A wire network of nine cells at flux 3/8 per square

· 1 1 2 3
4 5 6 7 7
8 9 · 7 ·
8 8 · · ·

Equal digits mark the unit squares of one cell, and thin wires follow the cells' outlines. With f = 3/8 flux quanta per square, bound the lowest eigenvalue λ of (−i d/ds − a)², where a is the vector potential along a wire and junctions are Kirchhoff. In a superconductor, λ sets the Little–Parks shift of Tc.

Bounds are rounded outwards (lower ones down, upper ones up). Percentages come from the printed bounds.

From the picture's lower left corner, the junctions are at A(3, 4), B(4, 4), C(1, 3), D(2, 3), E(3, 3), F(4, 3), G(5, 3), H(0, 2), I(1, 2), J(2, 2), K(3, 2), L(2, 1). A ring of length P whose flux is δ from an integer costs at least (2πδ/P)². Share out each wire's kinetic energy among rings:

cells enclosed | wires | P | flux | level | share | share×level ≥
1 | AC AE CD DE | 6 | 3/4 | π²/144 | 3/10 | 0.0205
2 | AB AE BF EF | 4 | 3/8 | 9π²/256 | 1/10 | 0.0346
3 | BF BG FG | 4 | 3/8 | 9π²/256 | 1/5 | 0.0693
4 | CH CI HI | 4 | 3/8 | 9π²/256 | 1/5 | 0.0693
5 | CD CI DJ IJ | 4 | 3/8 | 9π²/256 | 1/10 | 0.0346
6 | DE DJ EK JK | 4 | 3/8 | 9π²/256 | 1/10 | 0.0346
9 | IJ IL JL | 4 | 3/8 | 9π²/256 | 1/5 | 0.0693
2, 7 | AB AE BF EK FG GK | 10 | 3/2 | π²/100 | 3/10 | 0.0296
3, 7 | BF BG EF EK GK | 10 | 3/2 | π²/100 | 3/10 | 0.0296
4, 8 | CH CI HL IL | 10 | 3/2 | π²/100 | 2/5 | 0.0394
6, 7 | DE DJ EF FG GK JK | 10 | 3/2 | π²/100 | 3/10 | 0.0296
8, 9 | HI HL IJ JL | 8 | 3/2 | π²/64 | 3/10 | 0.0462
1, 2, 3 | AB AC BG CD DE EF FG | 10 | 3/2 | π²/100 | 1/5 | 0.0197
1, 2, 6 | AB AC BF CD DJ EF EK JK | 10 | 3/2 | π²/100 | 1/10 | 0.0098
1, 4, 5 | AC AE CH DE DJ HI IJ | 10 | 3/2 | π²/100 | 1/10 | 0.0098
1, 5, 6 | AC AE CI EK IJ JK | 8 | 3/2 | π²/64 | 1/5 | 0.0308
4, 5, 8, 9 | CD CH DJ HL JL | 10 | 9/4 | π²/400 | 3/10 | 0.0074
1, 2, 3, 5, 6, 7 | AB AC BG CI GK IJ JK | 14 | 27/8 | 9π²/3136 | 1/10 | 0.0028

No wire's shares may exceed 1 in all, and each wire collects share×level from every ring through it. The phase θ is for later.

wire | cells beside it | ℓ | θ = 2πf∫x dy | share used | cost per probability
AB | 2 | 1 | 0 | 4/5 | 0.0346 + 0.0296 + 0.0197 + 0.0098 + 0.0028 = 0.0965
AC | 1 | 3 | −3π/4 | 1 | 0.0205 + 0.0197 + 0.0098 + 0.0098 + 0.0308 + 0.0028 = 0.0934
AE | 1, 2 | 1 | −9π/4 | 1 | 0.0205 + 0.0346 + 0.0296 + 0.0098 + 0.0308 = 0.1253
BF | 2, 3 | 1 | −3π | 1 | 0.0346 + 0.0693 + 0.0296 + 0.0296 + 0.0098 = 0.1729
BG | 3 | 2 | −15π/4 | 4/5 | 0.0693 + 0.0296 + 0.0197 + 0.0028 = 0.1214
CD | 1, 5 | 1 | 0 | 1 | 0.0205 + 0.0346 + 0.0197 + 0.0098 + 0.0074 = 0.0920
CH | 4 | 2 | 0 | 1 | 0.0693 + 0.0394 + 0.0098 + 0.0074 = 0.1259
CI | 4, 5 | 1 | −3π/4 | 1 | 0.0693 + 0.0346 + 0.0394 + 0.0308 + 0.0028 = 0.1769
DE | 1, 6 | 1 | 0 | 1 | 0.0205 + 0.0346 + 0.0296 + 0.0197 + 0.0098 = 0.1142
DJ | 5, 6 | 1 | −3π/2 | 1 | 0.0346 + 0.0346 + 0.0296 + 0.0098 + 0.0098 + 0.0074 = 0.1258
EF | 2, 7 | 1 | 0 | 1 | 0.0346 + 0.0296 + 0.0296 + 0.0197 + 0.0098 = 0.1233
EK | 6, 7 | 1 | −9π/4 | 1 | 0.0346 + 0.0296 + 0.0296 + 0.0098 + 0.0308 = 0.1344
FG | 3, 7 | 1 | 0 | 1 | 0.0693 + 0.0296 + 0.0296 + 0.0197 = 0.1482
GK | 7 | 5 | −9π/2 | 1 | 0.0296 + 0.0296 + 0.0296 + 0.0028 = 0.0916
HI | 4, 8 | 1 | 0 | 3/5 | 0.0693 + 0.0462 + 0.0098 = 0.1253
HL | 8 | 5 | 3π/2 | 1 | 0.0394 + 0.0462 + 0.0074 = 0.0930
IJ | 5, 9 | 1 | 0 | 1 | 0.0346 + 0.0693 + 0.0462 + 0.0098 + 0.0308 + 0.0028 = 0.1935
IL | 8, 9 | 2 | −3π/4 | 3/5 | 0.0693 + 0.0394 = 0.1087
JK | 6 | 1 | 0 | 4/5 | 0.0346 + 0.0296 + 0.0098 + 0.0308 + 0.0028 = 0.1076
JL | 9 | 1 | −3π/2 | 4/5 | 0.0693 + 0.0462 + 0.0074 = 0.1229

The cheapest wire bounds the whole, so λ ≥ 0.0916, set by GK. From above, London's trial state has constant modulus. If its phase winds (1, 0, 1, 0, 1, 0, 1, 1, 0) times around the cells, its loop currents 2πj obey Kirchhoff's equations, with lengths as resistances and winding − flux as the source:

6j₁ − j₂ − j₅ − j₆ = 1 − 3/4
−j₁ + 4j₂ − j₃ − j₇ = −3/8
−j₂ + 4j₃ − j₇ = 1 − 3/8
4j₄ − j₅ − j₈ = −3/8
−j₁ − j₄ + 4j₅ − j₆ − j₉ = 1 − 3/8
−j₁ − j₅ + 4j₆ − j₇ = −3/8
−j₂ − j₃ − j₆ + 8j₇ = 1 − 9/8
−j₄ + 8j₈ − 2j₉ = 1 − 9/8
−j₅ − 2j₈ + 4j₉ = −3/8

Thus j ≈ (0.0416, −0.0512, 0.1405, −0.0783, 0.1098, −0.0588, −0.0118, −0.0480, −0.0903), and Σj×(right side) ≈ 0.2788. Times 4π², over the total length 33, this gives λ ≤ 0.3336. The windings (1, 0, 0, 0, 1, 0, 1, 1, 0) give the next-lowest value, 0.3376.

Solving on each wire gives an exact count. The levels below k² number Σ⌊kℓ/π⌋ plus the negative pivots of the Hermitian matrix with diagonal Σ cot kℓ and off-diagonals −Σexp(iθ)/sin kℓ.

Here every kℓ is below π, so only the pivots count.

k | pivots, A to L | count
0.4234 | 4.75, 4.07, 5.33, 5.55, 6.07, 4.51, 1.25, 2.07, 4.26, 6.64, 0.559, 0.00065 | 0
0.4235 | 4.75, 4.07, 5.33, 5.54, 6.07, 4.51, 1.25, 2.07, 4.26, 6.64, 0.555, −0.0053 | 1

The count gives 0.179267 ≤ λ ≤ 0.179353. The rings reach 51% of that upper bound, and London's exceeds it by 86%.

The three methods at this and other fields:

flux f | rings' bound, best shares | λ | London's bound | windings
1/12 | 0.0493 | 0.0820 to 0.0821 | 0.0859 | (0, 0, 0, 0, 0, 0, 0, 0, 0)
1/6 | 0.0766 | 0.142 to 0.143 | 0.174 | (0, 0, 0, 0, 0, 0, 1, 1, 0)
1/4 | 0.0590 | 0.132 to 0.133 | 0.185 | (1, 0, 0, 0, 0, 0, 1, 1, 0)
1/3 | 0.0438 | 0.159 to 0.160 | 0.287 | (1, 0, 0, 0, 1, 0, 1, 1, 0)
3/8 | 0.0953 | 0.179267 to 0.179353 | 0.334 | (1, 0, 1, 0, 1, 0, 1, 1, 0)
5/12 | 0.0576 | 0.190 to 0.191 | 0.368 | (1, 0, 1, 0, 1, 0, 1, 1, 0)
1/2 | 0.127 | 0.191 to 0.192 | 0.381 | (1, 0, 1, 1, 0, 1, 1, 1, 1)